Bounds on the magnetization of the t–J model on a chain with four-rings and five sites per cell at n = 7/10

Spin-½ electrons move on an infinite one-dimensional lattice with sites A, B, C, D and E in each cell, and the operators c are projected so that no site is doubly occupied. Each cell's bonds, with the far end's cell offset in brackets, are of three types:
  α: A–E, E–A(1)
  β: B–D, C–D
  γ: D–E, E–D(1)
Coordination numbers are 2 for A, 1 for B and C, and 4 for D and E.

  H = Σ_bonds [−t T_ij + J(S_i·S_j − (1/4) n_i n_j)],

with T_ij = Σ_σ (c†_iσ c_jσ + h.c.), n_i = n_i↑ + n_i↓ and S_i the spin at i. Here t = 1 and J = 0.3. There are n = 7/10 electrons per site, or 7/2 per cell. Let m be twice the total Sᶻ per site, and e(m) the lowest energy per site at that m. How large can m be in a ground state, with and without a field term −b m?

Bounds are rounded outwards (lower ones down, upper ones up). Percentages come from the printed numbers, and the percentage of saturation is rounded up.

Lower bounds come from Anderson's argument. In a symmetry-averaged state equivalent terms have equal means, so one cell of H − μ Σ n_i − 2bSᶻ has the same mean as any cluster operator h with the same total coefficient for each type of term. That mean is at least the lowest level of h over all particle numbers. The equivalent sites are B ~ C. The coefficients are optimized on the sites E0 A1 B1 D1 E1, and then on A0 D0 E0 A1 B1 C1 D1 E1 A2 D2, there with T_ij and S_i·S_j allowed on further pairs, in 13 s a point. Sites are named by position, so B1 is site B of cell 1. Upper bounds are from matrix-product states of bond dimension up to 56. The gap between the two is given relative to the energy 0.5987 that the lowest trial state gains over uncorrelated sites, filled at random. These have energy −0.0441.

At m = 1/10, with sites numbered from 1 as listed, the coefficients on five sites, at μ = 1.32 and b = 0, round to
  h = −2(T_12 + T_25)/2 − 2 T_34 − 2(T_14 + T_45)/2 + 0.6(S_1·S_2 + S_2·S_5)/2 + 0.6 S_3·S_4 + 0.6(S_1·S_4 + S_4·S_5)/2 − 0.15(n_1 n_2 + n_2 n_5)/2 − 0.15 n_3 n_4 − 0.15(n_1 n_4 + n_4 n_5)/2 − 1.32 n_2 − 2.64 n_3 − 1.32 n_4 − 1.32(n_1 + n_5)/2.
With 0, 1, 2, … electrons the lowest levels are about 0.00, −4.34, −7.00, −8.329, −8.330, −7.87. The proved minimum gives e ≥ [−8.3297 + 1.32 × 3.5]/5 ≥ −0.7420. A separate certificate, not shown, has less rounded coefficients, and its own minimum over all particle numbers gives −0.7418.

At m = 1/2, the coefficients on five sites, at μ = 0.75 and b = 0.38, round to
  h = −2(T_12 + T_25)/2 − 2 T_34 − 2(T_14 + T_45)/2 + 0.6(S_1·S_2 + S_2·S_5)/2 + 0.6 S_3·S_4 + 0.6(S_1·S_4 + S_4·S_5)/2 − 0.15(n_1 n_2 + n_2 n_5)/2 − 0.15 n_3 n_4 − 0.15(n_1 n_4 + n_4 n_5)/2 − 0.75 n_2 − 1.5 n_3 − 0.75 n_4 − 0.75(n_1 + n_5)/2 − 0.76 Sᶻ_2 − 1.52 Sᶻ_3 − 0.76 Sᶻ_4 − 0.76(Sᶻ_1 + Sᶻ_5)/2.
The levels are about 0.00, −4.06, −6.35, −7.144, −7.138, −5.82. The proved minimum gives e ≥ [−7.1441 + 0.75 × 3.5 + 0.38 × 2.5]/5 ≥ −0.7139. A separate certificate with less rounded coefficients gives −0.7135.

The table's other lower bounds, including all those on 10 sites, come from separate certificates that are not shown. Unless stated otherwise, what follows uses the better lower bound in each row. Full polarization is m = 7/10. Each certificate holds at every m, as a line of slope b below e(m).
m | lower bound, 5 sites | lower bound, 10 sites | upper bound | gap | the better bound's line
0 | −0.7418 | −0.6680 | −0.6428 | 4.2% | −0.668
1/10 | −0.7418 | −0.6648 | −0.6361 | 4.8% | −0.6691 + 0.043m
3/10 | −0.7418 | −0.6550 | −0.6293 | 4.3% | −0.6715 + 0.055m
1/2 | −0.7135 | −0.6341 | −0.6141 | 3.3% | −0.7511 + 0.234m
7/10 | −0.6137 | −0.5544 | −0.5412 | 2.2% | –
At full polarization any large enough b will do, so no line is listed.

Without a field, no line may lie above a trial energy at the ground state's m. Here the state with m = 0 reaches −0.6428, so m ≤ (−0.6428 + 0.7511)/0.234 ≤ 0.47. That is 68% of saturation at most. By convexity and spin reversal e(0) is the minimum, so full polarization costs at least −0.5544 + 0.6428 = 0.0884 and at most −0.5412 + 0.6680 = 0.1268 per site. To beat the state with m = 1/2, saturation needs b ≥ (−0.5544 + 0.6141)/0.2 ≥ 0.298.

In a field, m minimizes e − bm. A line a + sm and a trial value Φ of e − bm then require a + (s − b)m ≤ Φ.
  At b = 0.04 the state with m = 0 reaches −0.6428, so m ≤ (−0.6428 + 0.7511)/(0.234 − 0.04) ≤ 0.56.
  At b = 0.1 the state with m = 1/2 reaches −0.6641, so m ≤ (−0.6641 + 0.7511)/(0.234 − 0.1) ≤ 0.65.
  At b = 0.14 the state with m = 1/2 reaches −0.6841, so m ≥ (−0.6841 + 0.6691)/(0.043 − 0.14) ≥ 0.15.
  At b = 0.18 the state with m = 1/2 reaches −0.7041, so m ≥ (−0.7041 + 0.6715)/(0.055 − 0.18) ≥ 0.26.

Convexity also brackets the field that holds a given m between chords (lower limits under 0.01 are left out):
  m = 1/10: b ≤ (−0.6141 + 0.6648)/0.4 ≤ 0.13
  m = 3/10: b ≤ (−0.6141 + 0.6550)/0.2 ≤ 0.21
  m = 1/2: b ≥ (−0.6341 + 0.6428)/0.5 ≥ 0.01 and b ≤ (−0.5412 + 0.6341)/0.2 ≤ 0.47